Moment hierarchy for the spin-1/2 Heisenberg model on a bond-depleted face-centred cubic lattice, J = (1, 1, 1)

Spins 1/2 sit on an infinite face-centred cubic lattice with 1/3 of its bonds removed. Its 3D cell has four sites (A1 to A4), and A2(−1,1,0) is A2 shifted by (−1,1,0) cells. Each cell's 16 bonds form three symmetry classes:
class 1, J₁ = 1: A1–A2, A1–A2(−1,1,0), A1–A4, A1–A4(1,1,0), A2–A3(1,0,0), A2–A3(0,−1,0), A3–A4(1,0,−1), A3–A4(0,1,−1) (making separate nets)
class 2, J₂ = 1: A1–A2(0,1,0), A1–A4(0,1,0), A2–A3, A3–A4(0,0,−1) (making chains)
class 3, J₃ = 1: A1–A1(1,0,0), A2–A2(0,1,0), A3–A3(1,0,0), A4–A4(0,1,0) (making chains)
H = Σ J Sᵢ·Sⱼ counts each bond once, with ħ = 1. Bound the ground-state energy per site, e.

Bounds and proved ranges are rounded outwards (lower ends down, upper ends up), and a tiny safety margin can shift even round values. Gaps and percentages come from the printed numbers.

Let c₁, c₂, c₃ be the means of ⟨S·S⟩ over each class. Then e = 2c₁ + c₂ + c₃. Squares give a first bound. Their four-spin terms cancel by S×S = iS, and an unbonded pair is given its extreme S·S.
Let S be A1's spin, and L₁ the sum over A2, A2(−1,1,0), A4, A4(1,1,0), L₂ the sum over A2(0,1,0), A4(0,1,0) and L₃ the sum over A1(1,0,0), A1(−1,0,0). For U = −4.1 S − 0.5 L₁ − 0.5 L₂ − 0.5 L₃ + iS×(L₁ + 0.9 L₂ + 0.9 L₃) and V = 2.1 + S·(L₁ + 0.9 L₂ + 0.9 L₃),
  0 ≤ U†·U + V² = 17.0175 + 14.5 S·L₁ + 13.55 S·L₂ + 13.55 S·L₃ + L₁² + 1.85 L₁·L₂ + 1.85 L₁·L₃ + 0.8575 L₂² + 1.715 L₂·L₃ + 0.8575 L₃².
On average S·L₁ = 4c₁, S·L₂ = 2c₂, S·L₃ = 2c₃, L₁² ≤ 6, L₁·L₂ ≤ 1.5 + 2c₃, L₁·L₃ ≤ 1.5 + 2c₂, L₂² ≤ 2, L₂·L₃ ≤ 0.5 + 2c₁ and L₃² ≤ 2, so 61.43 c₁ + 30.8 c₂ + 30.8 c₃ ≥ −32.855.
Multiplying by 0.03247 gives e ≥ −1.06681 + R, with the remainder R = 0.00537 c₁ − 0.00008 c₂ − 0.00008 c₃ (rounded away from zero). Since c₁ ≥ −3/4, c₂ ≤ 1/4 and c₃ ≤ 1/4, R ≥ −0.00407. So e ≥ −1.0709.

Any state bounds e from above. These repeat a unit along the given cell vectors, perhaps with commuting or disjoint gates on top, so that interval arithmetic can evaluate them on the infinite lattice.
optimized unit | repeated by | e ≤
four unentangled spins | (1,0,0) (0,1,0) (0,0,1) | −0.5 + 10⁻⁶
four spins with 16 commuting gates exp(−iθSᶻSᶻ), one a bond, in local axes | (1,0,0) (0,1,0) (0,0,1) | −0.6723
one 16-site cluster | (2,0,0) (1,0,−1) (1,−2,0) | −0.6131
one 16-site cluster joined by four 4-site gates | (2,0,0) (1,0,−1) (1,−2,0) | −0.6496

The matrix ⟨P†Q⟩ over any list of operators is positive semidefinite in every state. A ground state averaged over symmetries keeps its energy, so entries can be equated under translations and 8 point operations, and many vanish or coincide by spin symmetries and time reversal. Optimizing over the remaining entries, or moments, is a semidefinite program, whose dual certificate is verified in interval arithmetic. The list is centred on A1, with 1 included, and reach is the sum of an operator's sites' distances from the centre, in bonds. For example, with A1, A2, A2(0,1,0) as sites 0 to 2, the matrix's real part, summed over components, includes
P \ Q | S₀ | S₁ | S₂ | iS₀×S₁ | iS₀×S₂
S₀ | 3/4 | c₁ | c₂ | −c₁ | −c₂
S₁ | c₁ | 3/4 | c₃ | c₁ | 0
S₂ | c₂ | c₃ | 3/4 | 0 | c₂
iS₀×S₁ | −c₁ | c₁ | 0 | 3/8 − (1/2)c₁ | (1/2)c₃
iS₀×S₂ | −c₂ | 0 | c₂ | (1/2)c₃ | 3/8 − (1/2)c₂

rung | operators added (how many) | moments | e ≥ | relative gap to −0.6723 | uncertified c₁, c₂, c₃ | seconds
1 | Sᵢ to reach 1 (9) | 15 | −1.6876 | 151% | −0.66, −0.19, −0.19 | <0.1
2 | Sᵢ·Sⱼ on bonds to reach 3 (58) | 353 | −1.1615 | 73% | −0.41, −0.17, −0.17 | 0.1
3 | Sᵢ×Sⱼ on bonds to reach 3 (58) | 1022 | −0.8653 | 29% | −0.30, −0.13, −0.13 | 0.5
4 | rank-2 SᵢSⱼ on bonds to reach 3 (58) | 1022 | −0.8653 | 29% | −0.30, −0.13, −0.13 | 0.7
5 | three-spin products to reach 2 (112) | 1151 | −0.8403 | 25% | −0.31, −0.11, −0.11 | 1
6 | Sᵢ to reach 2 (45); Sᵢ·Sⱼ on bonds to reach 5 (248); Sᵢ×Sⱼ on bonds to reach 4 (112); rank-2 SᵢSⱼ on bonds to reach 4 (112) | 4038 | −0.7774 | 16% | −0.30, −0.12, −0.07 | 25
Rank 2 is the symmetric traceless part of the tensor product. Three-spin products live on connected triples, as Sᵢ(Sⱼ·Sₖ) and Sᵢ·(Sⱼ×Sₖ). The levels of a four-arm star require 4c₁ ≥ −1.5, but rungs 1 and 2 have −2.64 and −1.64. Rung 3 has −1.20.

Starting from rung 5's −0.8403, each group of operators is either dropped or extended by one shell, and the extensions' gains were used to choose rung 6:
operators | e ≥ if dropped | next reach (how many) | moments | e ≥ if extended
Sᵢ | −0.8515 | 2 (45) | 2185 | −0.7822
Sᵢ·Sⱼ on bonds | −0.8404 | 4 (112) | 1446 | −0.8393
Sᵢ×Sⱼ on bonds | −0.8564 | 4 (112) | 1741 | −0.8207
rank-2 SᵢSⱼ on bonds | −0.8403 | 4 (112) | 2036 | −0.8403
three-spin products | −0.8653 | not run | – | –
Dropping three-spin products costs most, 0.025 or 15% of that rung's gap. Of the extensions that were run, that of Sᵢ gains most, 0.0581 or 35% of that rung's gap. Adding Sᵢ·Sⱼ on bonds gained 0.5261 at first, but only 0.0001 of that is lost by dropping them now.

Rung 6 raises the −1.0709 worked out above to −0.7774, with a separate certificate that isn't printed. So −0.7774 ≤ e ≤ −0.6723, which is 0.1723 to 0.2774 below the unentangled state's −0.5. Diagonalizing 20 sites with periods (2,−1,0) (1,2,0) (0,0,1) gives an uncertified −0.7425. Minimizing and maximizing a mean under rung 5 and e ≤ −0.6723 bounds it too.
symmetry-averaged mean | rung 6, uncertified | best trial state | proved range
c₁ | −0.295 | −0.298 | −0.374 to −0.061
c₂ | −0.118 | −0.279 | −0.459 to 0.248
c₃ | −0.069 | 0.202 | ≥ −0.460
S·S on A1–A1(0,1,0) (2 steps) | 0.031 | not run | ≥ −0.402
S·S on A1–A2(−1,0,0) (2 steps) | 0.027 | not run | ≥ −0.399
S·S on A1–A2(−2,0,0) (3 steps) | −0.153 | not run | not run
S·S on A1–A1(0,2,0) (3 steps) | 0.121 | not run | not run

At other values of J₂, rung 5 and a state with commuting gates, its repeating unit and angles chosen afresh for each row, give these bounds, beside the rung's uncertified means:
J₂ | e ≥ | e ≤ | relative gap | c₁ | c₂ | c₃ | S·S on A1–A1(0,1,0)
0.25 | −0.9122 | −0.8301 | 9.9% | −0.33 | 0.20 | −0.31 | −0.20
0.5 | −0.8650 | −0.7763 | 11% | −0.33 | 0.17 | −0.30 | −0.17
0.75 | −0.8333 | −0.7236 | 15% | −0.32 | 0.05 | −0.22 | −0.01
1.25 | −0.8863 | −0.7466 | 19% | −0.28 | −0.25 | −0.004 | 0.15
1.5 | −0.9606 | −0.8285 | 16% | −0.26 | −0.33 | 0.06 | 0.16
2 | −1.1493 | −1.0061 | 14% | −0.22 | −0.41 | 0.10 | 0.17